Rydberg blockade on an 18-site patch of the square lattice, at detuning Δ = 4

18 atoms sit on a square grid of spacing 1 (dots are empty):
  .  1  .  .  2  .
  .  3  4  5  6  .
  7  8  9 10 11 12
 13 14 15 16 17 18
A radius of 1.6 blockades 45 pairs. No such pair may be doubly excited. In units of half the Rabi frequency, H = −Σ σˣᵢ − Δk on the allowed configurations, where k counts excited atoms and Δ = 4. Bound the lowest energy E₀.

Bounds, including those on Hψ/ψ, ⟨k⟩ and the cliques' levels, are rounded outwards (lower ones down, upper ones up). Widths come from the printed bounds.

Keeping the blockade only inside the cliques {1,3,4}, {2,5,6}, {7,8,13,14}, {9,10,15,16}, {11,12,17,18} enlarges the space, which can only lower the energy. Each clique is then a superatom whose drive grows as √size, with lowest level −(4 + √(16 + 4×4))/2 > −4.829 and −(4 + √(16 + 4×3))/2 > −4.646, so E₀ ≥ −3×4.829 − 2×4.646 = −23.779.

Off-diagonal elements are ≤ 0, so E₀ ≥ min Hψ/ψ for any ψ > 0 (Barta). The N(k) configurations with k excitations leave at most F(k) atoms free to be excited. Take ψ = 1.2ᵏ. Then Hψ/ψ (last column) is lowest for an excited set that leaves the most free:
k | N | such a set | its free atoms | F | −k/1.2 − 4k − 1.2F ≥
0 | 1 | {} | {1…18} | 18 | −21.6
1 | 18 | {1} | {2,5…18} | 15 | −22.84
2 | 108 | {1,2} | {7…18} | 12 | −24.07
3 | 268 | {1,2,7} | {9,10,11,12,15,16,17,18} | 8 | −24.1
4 | 282 | {1,2,7,9} | {11,12,17,18} | 4 | −24.14
5 | 102 | {1,2,7,9,11} | {} | 0 | −24.17
So this ψ gives E₀ ≥ −24.17. From above, ψ = 2.2ᵏ weights the rows by N×4.84ᵏ ≈ 1, 87.1, 2530, 30,386, 154,750, 270,911. The unrounded weights give ⟨k⟩ ≥ 4.5127, so E₀ ≤ −(4 + 2/2.2)⟨k⟩ ≤ −22.15.

Now let ψ be any function of k. Barta gives E₀ ≥ −24.14 if every ratio r(k) = ψ(k+1)/ψ(k) has F(k)r(k) ≤ 24.14 − 4k − k/r(k−1). Rounding each down:
  r(0) = 24.14/18 → 1.3411
  r(1) = (24.14 − 4 − 1/1.3411)/15 → 1.2929
  r(2) = (24.14 − 8 − 2/1.2929)/12 → 1.216
  r(3) = (24.14 − 12 − 3/1.216)/8 → 1.2091
  r(4) = (24.14 − 16 − 4/1.2091)/4 → 1.2079
and finally 24.14 − 20 − 5/1.2079 ≈ 0.00058 ≥ 0. This is a tridiagonal eigenproblem with squared off-diagonals (k+1)F(k) = 18, 30, 36, 32, 20. Rayleigh's upper bound replaces F(k) by its mean (k+1)N(k+1)/N(k), giving 18, 2²×108/18 ≈ 24.0, 3²×268/108 ≈ 22.3, 4²×282/268 ≈ 16.8, 5²×102/282 ≈ 9.04.

Or each excited atom brings its own factor:
atoms | neighbours | factor | true occupation ≈
1, 2 | 1: {3,4} | 1.73 | 0.69
13, 18 | 13: {7,8,14} | 1.26 | 0.49
7, 12 | 7: {3,8,13,14} | 1.26 | 0.26
3, 6 | 3: {1,4,7,8,9} | 1.43 | 0.11
14, 17 | 14: {7,8,9,13,15} | 1.26 | 0.08
15, 16 | 15: {8,9,10,14,16} | 1.31 | 0.35
4, 5 | 4: {1,3,5,8,9,10} | 1.41 | 0.11
8, 11 | 8: {3,4,7,9,13,14,15} | 1.09 | 0.04
9, 10 | 9: {3,4,5,8,10,14,15,16} | 1.12 | 0.09
Of the 779 configurations, none is worse than the first of these three:
  {2,4,11,13,15} excited, none free: −20 − 1/1.73 − 1/1.41 − 1/1.09 − 1/1.26 − 1/1.31 ≥ −23.762
  {2,4,7,11,15} excited, none free: −20 − 1/1.73 − 1/1.41 − 1/1.26 − 1/1.09 − 1/1.31 ≥ −23.762
  {1,2,9,11,13} excited, none free: −20 − 2/1.73 − 1/1.12 − 1/1.09 − 1/1.26 ≥ −23.761
So E₀ ≥ −23.762, against −24.17 with one factor.

Barta's and Rayleigh's bounds, each optimized separately, with parameters counted after symmetry and widths relative to the 2.7037 that driving provably gains below −20:
  ψ(k), from the two tridiagonal eigenvalues (5 parameters): [−24.1397, −22.1686], 73%
  a factor per excited atom (9 parameters): [−23.7570, −22.5799], 44%
  × a function of k (13 parameters): [−23.6808, −22.5823], 41%
  × a factor per free atom (20 parameters, 0.1 s): [−22.9628, −22.6927], 10%
  × pair factors at distance 2 in the blockade graph (43 parameters, 0.2 s): [−22.8766, −22.6962], 6.7%
  eigenvector (all 779 configurations): [−22.7038, −22.7037]

Eigenvectors also give E₀ ≥ −21.5958 at Δ = 3.75 and −23.8242 at 4.25. By concavity in Δ, the ground state's ⟨k⟩ lies between 4(22.7037 − 21.5958) = 4.4316 and 4(23.8242 − 22.7037) = 4.482. So a measurement finds one of the 102 maximum independent sets with probability ≥ ⟨k⟩ − 4 ≥ 0.4316 (numerically 0.56).